Beyond T2 with three-electron density matrices: the metaphosphate ion (PO₃⁻), (8e, 8o)

The model geometry is planar D3h, with these bond lengths in Å: each P–O 1.50. H is the Coulomb Hamiltonian of 8 electrons in the 8 natural orbitals of a ¹A₁ CASSCF/cc-pVDZ solution, with 16 inner orbitals (8 a₁, 1 a₂, 2 b₁, 5 b₂) kept full. This finite model is defined by its integrals in double precision, and its lower bounds say nothing about the continuum.

Orbitals (C2v labels; main atomic weights; outer means beyond the valence shells):
1 (a₁): σ(P–O); O2/O3 2p 48%, P 3s 38%
2 (b₂): σ(P–O2, P–O3); O2/O3 2p 71%, P 3p 19%
3 (a₁): σ(P–O1); O1 2p 63%, P 3p 15%
4 (b₁): mixed π; O1 2p 84%, P 3p 10%
5 (a₁): σ*(P–O); P 3s 45%, O2/O3 2p 17%, O1 2p 17%
6 (b₁): π*(P–O); P 3p 41%, O1 2p 14%, non-valence 34%
7 (a₁): partly outer
8 (b₂): σ*(P–O2, P–O3); P 3p 46%, O2/O3 2p 15%, non-valence 26%

The determinant Φ with occupations |22220000⟩ lies at −565.4073 hartree. E is H's lowest singlet eigenvalue, in millihartree (mEh) from there, and −E will be called the correlation energy. How much of the gap that the two-electron conditions leave do the four three-electron conditions close, and which of them matter?

Energy bounds are rounded outwards (lower ones down, upper ones up). The gaps and percentages that follow come from the printed numbers.

⟨H⟩ is linear in the one- and two-electron density matrices (the moments), so its minimum under conditions that every state obeys is a lower bound, here certified in interval arithmetic. The minimizing moments are called the optimum. With annihilators a, occupations n = a†a and their total N, ⟨B†B⟩ ≥ 0 for any linear combination B of monomials aa (D), a†a† (Q) or a†a (G). For aaa (T1) or a†aa (T2), the three-electron terms cancel in ⟨B†B + BB†⟩ ≥ 0. The moments are spin-invariant, and obey the sum rules ⟨X(N − 8)⟩ = ⟨XS_z⟩ = 0 for X = 1 or a†a.

Full CI (492 ¹A₁ functions) gives a state Ψ with the leading weights |22220000⟩ 0.957, |22111100⟩ 0.0095, |22200200⟩ 0.0094, |22022000⟩ 0.0041, |11221001⟩ 0.0030, |20221010⟩ 0.0018. Ψ proves E ≤ −91.6198 and is numerically exact, so a lower bound's gap to that is its own slack. With two-electron moments alone:
conditions | E ≥ | gap | gap over −E | seconds
DQG | −95.88 | 4.2602 | 4.6% | 0.4
DQG+T1 | −93.056 | 1.4362 | 1.6% | 0.8
DQG+T1+T2 | −91.835 | 0.2152 | 0.23% | 4.2

T1 and T2 each ask only that a sum of two squares be positive. With three-electron moments as further unknowns, each square can be held positive alone: ⟨B†B⟩ ≥ 0 for B of type aaa (D3) and a†a†a† (Q3), which add up to T1, and a†aa (E3) and a†a†a (F3), which add up to T2. The sum rules, now also with X = a†a†aa, tie the 56 electron triples to the 28 pairs. The unknowns grow from 352 to 4,488, and the new conditions are matrices of these sizes, by spatial symmetry.
operators | a₁ | a₂ | b₁ | b₂
D3, Q3, spin 1/2 | 52 | 32 | 42 | 42
D3, Q3, spin 3/2 | 12 | 16 | 14 | 14
E3, F3, spin 1/2 | 160 | 96 | 128 | 128
E3, F3, spin 3/2 | 64 | 48 | 56 | 56

Each line below adds some of them to DQG+T1+T2. An eigenvalue is the least value of a condition's mean square over B with coefficients of norm 1, and the last column has those below −10⁻⁵ of the conditions left out, at the optimum found. That optimum is uncertified. Its three-electron moments do not enter ⟨H⟩ and need not be unique, so one violated inequality can sometimes be mended at no cost, even where the whole condition cannot.
added | E ≥ | gap over −E | share of the DQG+T1+T2 gap closed | seconds | eigenvalues
D3 and Q3 | −91.835 | 0.23% | 0% | 101 | E3 −0.0016, F3 −0.0016
E3 | −91.6444 | 0.027% | 89% | 92 | Q3 −0.00024, F3 −0.00043
F3 | −91.6498 | 0.033% | 86% | 95 | D3 −0.00019, E3 −0.00033
E3 and F3 | −91.6230 | 0.0035% | 99% | 98 | –
all four | −91.6229 | 0.0034% | 99% | 106 | –

With D3 and Q3, the optimum violates F3, for example on orbitals 3 [σ(P–O1)], 4 [mixed π] and 8 [σ*(P–O2, P–O3)]. Take B₁ = a†₃↑a†₃↓a₈↓ and B₂ = a†₄↑a†₄↓a₈↓.
rounded mean of | Ψ | optimum
B₁†B₁ = (1−n₃↑)(1−n₃↓)n₈↓ = n₈↓ − n₃↑n₈↓ − n₃↓n₈↓ + n₃↑n₃↓n₈↓ | 0.00009 | 0.00008
B₂†B₂ = (1−n₄↑)(1−n₄↓)n₈↓ | 0.00005 | 0.00005
B₁†B₂ = n₈↓a†₄↑a†₄↓a₃↓a₃↑ | 0.00001 | 0.00012
In the last column the cross term's size exceeds the Cauchy–Schwarz limit √(0.00008×0.00005) = 0.00006. For B = B₁ − B₂, ⟨B†B⟩ = 0.00008 + 0.00005 − 2×0.00012 = −0.00011, against 0.00012 in Ψ. T2 lets this pass, because the optimum's ⟨BB†⟩ is about 1.9, which makes up for it. Imposing this 2×2 block alone gains next to nothing.

With E3, the optimum violates F3, for example on orbitals 1 [σ(P–O)], 2 [σ(P–O2, P–O3)] and 3 [σ(P–O1)]. Take B₁ = a†₁↑a†₃↑a₃↓ and B₂ = a†₁↑a†₂↑a₂↓.
rounded mean of | Ψ | optimum
B₁†B₁ = (1−n₁↑)(1−n₃↑)n₃↓ = n₃↓ − n₁↑n₃↓ − n₃↑n₃↓ + n₁↑n₃↑n₃↓ | 0.000069 | 0.000017
B₂†B₂ = (1−n₁↑)(1−n₂↑)n₂↓ | 0.000035 | 0.000003
B₁†B₂ = (1−n₁↑)a†₂↑a†₃↓a₃↑a₂↓ | −0.000002 | 0.000044
In the last column the cross term's size exceeds the Cauchy–Schwarz limit √(0.000017×0.000003) = 0.000007. For B = B₁ − B₂, ⟨B†B⟩ = 0.000017 + 0.000003 − 2×0.000044 = −0.000068, against 0.000108 in Ψ. T2 lets this pass, because the optimum's ⟨BB†⟩ is about 0.0093, which makes up for it. Imposing this 2×2 block alone gains next to nothing.

With F3, the optimum violates E3, for example on orbitals 3 [σ(P–O1)], 4 [mixed π], 6 [π*(P–O)], 7 [partly outer] and 8 [σ*(P–O2, P–O3)]. Take B₁ = a†₈↓a₄↑a₃↑, B₂ = a†₈↓a₇↑a₆↑ and B₃ = a†₆↓a₈↑a₇↑.
rounded mean of | Ψ | optimum
B₁†B₁ = n₃↑n₄↑(1−n₈↓) = n₃↑n₄↑ − n₃↑n₄↑n₈↓ | 0.96801 | 0.96798
B₂†B₂ = n₆↑n₇↑(1−n₈↓) | 0.00036 | 0.00032
B₃†B₃ = (1−n₆↓)n₇↑n₈↑ | 0.00003 | 0.00001
B₁†B₂ = (1−n₈↓)a†₃↑a†₄↑a₇↑a₆↑ | 0.01630 | 0.01629
B₁†B₃ = a†₃↑a†₄↑a₈↓a†₆↓a₈↑a₇↑ = −a†₃↑a†₄↑a†₆↓a₈↓a₈↑a₇↑ | 0.00000 | −0.00001
B₂†B₃ = n₇↑a†₆↑a†₆↓a₈↓a₈↑ | 0.00000 | −0.00011
For B = B₁ − 40B₂ − 46B₃, the last column gives ⟨B†B⟩ = 0.96798 + 1600×0.00032 + 2116×0.00001 − 80×0.01629 + 92×0.00001 − 3680×0.00011 = −0.20594, against 0.30349 in Ψ. T2 lets this pass, because the optimum's ⟨BB†⟩ is about 40, which makes up for it. Imposing this 3×3 block alone gains next to nothing.

The optima can be compared with Ψ. In this selection, n with no arrow counts both spins, and S is an orbital's spin.
rounded mean of | Ψ | all four | DQG+T1+T2 | DQG
n₁ | 1.989 | 1.989 | 1.989 | 1.988
n₂ | 1.983 | 1.983 | 1.983 | 1.982
n₃ | 1.974 | 1.974 | 1.973 | 1.972
n₄ | 1.968 | 1.968 | 1.967 | 1.964
n₅ | 0.032 | 0.032 | 0.033 | 0.035
n₆ | 0.032 | 0.032 | 0.032 | 0.035
n₇ | 0.012 | 0.012 | 0.012 | 0.012
n₈ | 0.011 | 0.011 | 0.011 | 0.011
a†₆↑a†₆↓a₄↓a₄↑ | −0.098 | −0.098 | −0.098 | −0.099
a†₅↑a†₅↓a₃↓a₃↑ | −0.064 | −0.064 | −0.065 | −0.069
a†₅↑a†₅↓a₂↓a₂↑ | −0.039 | −0.039 | −0.039 | −0.045
S₄·S₆ | −0.008 | −0.008 | −0.008 | −0.008
S₃·S₅ | −0.006 | −0.006 | −0.006 | −0.006

So −91.6229 ≤ E ≤ −91.6198. The three-electron conditions divide the gap by about 0.2152/0.0031 = 69, for 25 times the run time.